The one-dimensional soft-Coulomb model of H₃

Three electrons on a continuous line repel by w(r) = 1/√(r² + 2.25), in atomic units. Fixed nuclei of charges 1, 1 and 1 at x = −2, 0 and 2 attract each with v(x) = −1/√((x + 2)² + 2.25) − 1/√(x² + 2.25) − 1/√((x − 2)² + 2.25). E is the lowest doublet, and E′ the lowest quartet. Nuclear repulsion is not included.

Bounds, including those on v, orbital energies and Onsager's cost, are rounded outwards (lower ones down, upper ones up). Gaps and the percentage recovered come from the printed numbers.

Cutting the line at ±19 with Neumann conditions can only lower E, and v ≥ −0.159 outside. With one, two or three electrons out there, their repulsion dropped and the rest bounded as below, the energy is at least −2.165 − 0.159 = −2.324, −1.313 − 2 × 0.159 = −1.631 or −3 × 0.159 = −0.477. So a lower bound for |x| < 19 holds on the whole line, up to −2.324.

At the nuclei, v(0) = −1/√6.25 − 2/3 − 1/√6.25 = −1.467 and v(2) = −1/√18.25 − 1/√6.25 − 2/3 = −1.301. Inside the cuts, orbitals 1 to 5 have energies of at least −1.313, −1.021, −0.743, −0.529, −0.395. Dropping w gives E ≥ −2 × 1.313 − 1.021 = −3.647.

Onsager: w is positive definite, so the three electrons with countercharges 0.9, 0.8 and 0.9 at −2, 0 and 2 have energy ≥ 0, self-terms included. In place of their repulsion, v becomes −0.1/√((x + 2)² + 2.25) − 0.2/√(x² + 2.25) − 0.1/√((x − 2)² + 2.25), at a cost of ½(3 + 0.9² + 0.8² + 0.9²)w(0) + 1.44w(2) + 0.81w(4) ≤ 2.519. The new levels inside the cuts give E ≥ −2 × 0.148 − 0.060 − 2.519 = −2.875, recovering 68% of w's effect (about 1.14).

A preliminary trial state gives E ≤ −2.5. Bazley's inequality w ≥ P[P(w + c)⁻¹P]⁻¹P − c holds for any projection P and shift c > 0. If P keeps the orbital products with energy under the cutoff −2.5 + 3c, all others stay at or above −2.5, and a finite matrix gives the bound. Projected singly, the pairs in the orbitals (1,1,2), even or odd under exchange, would trade means for harmonic means:
pair | number | ⟨w⟩ | 1/⟨1/(w + 0.15)⟩ − 0.15
(1,1) even | 1 | 0.494 | 0.461
(1,2) odd | 1.5 | 0.410 − 0.081 ≈ 0.329 | 0.306
(1,2) even | 0.5 | 0.410 + 0.081 ≈ 0.491 | 0.457
First order is about −3.647 + 0.494 + 1.5 × 0.329 + 0.5 × 0.491 ≈ −2.414. The cutoff −2.05 keeps 89 doublets and gives −2.510. The best trial state's main configurations in the first eight orbitals have these uncertified weights.
orbitals | energy | in that matrix's lowest state | in the best trial state
(1,1,2) | −2 × 1.313 − 1.021 = −3.647 | 0.8142 | 0.8093
(1,2,3) | −1.313 − 1.021 − 0.743 = −3.077 | 0.0979 | 0.1000
(1,1,4) | −2 × 1.313 − 0.529 = −3.155 | 0.0825 | 0.0841
(1,3,4) | −1.313 − 0.743 − 0.529 = −2.585 | 0.0022 | 0.0024
(2,2,4) | −2 × 1.021 − 0.529 = −2.571 | 0.0013 | 0.0014
(2,3,3) | −1.021 − 2 × 0.743 = −2.507 | 0.0007 | 0.0008
(2,3,5) | −1.021 − 0.743 − 0.395 = −2.159 | 0.0002 | 0.0003
all others | – | 0.0010 | 0.0017

Rayleigh–Ritz with walls at ±19 gives upper bounds, and gaps are relative to w's effect, 1.14.
c | cutoff | Neumann states | lower | upper | gap | time
0.15 | −2.05 | 89 | −2.5099 | −2.5068 | 0.27% | 50 ms
0.3 | −1.6 | 226 | −2.5088 | −2.5076 | 0.11% | 80 ms
0.7 | −0.4 | 1285 | −2.50813 | −2.50796 | 0.015% | 0.92 s
At the fixed cutoff −1.6, c = 0.015 gives −2.50977, c = 0.15 gives −2.50912, c = 0.3 gives −2.50877 and c = 0.33 gives only the omitted states' −1.6 − 3 × 0.33 = −2.59. Altogether −2.50813 ≤ E ≤ −2.50796.

The same method encloses the other state.
state | bound without w (inside the cuts) | main orbitals and weight | lower | upper | minus E
lowest quartet | −3.077 | (1,2,3), 81% | −2.231621 | −2.231551 | [0.276339, 0.276579]

Moving the three nuclei gives:
spacings | nuclear repulsion | that plus E | E′ − E
1, 1 | 2w(1) + w(2) = 1.5094 | [−1.29645, −1.29575] | [0.43059, 0.43161]
1.5, 1.5 | 2w(1.5) + w(3) = 1.2410 | [−1.41716, −1.41661] | [0.35267, 0.35348]
2, 2 | 2w(2) + w(4) = 1.034082 | [−1.47405, −1.47387] | [0.276339, 0.276579]
2.5, 2.5 | 2w(2.5) + w(5) = 0.8776 | [−1.49180, −1.49101] | [0.20695, 0.20817]
3.5, 3.5 | 2w(3.5) + w(7) = 0.6649 | [−1.47410, −1.47375] | [0.10083, 0.10141]
So along this path the total has a local minimum between (2, 2) and (3.5, 3.5).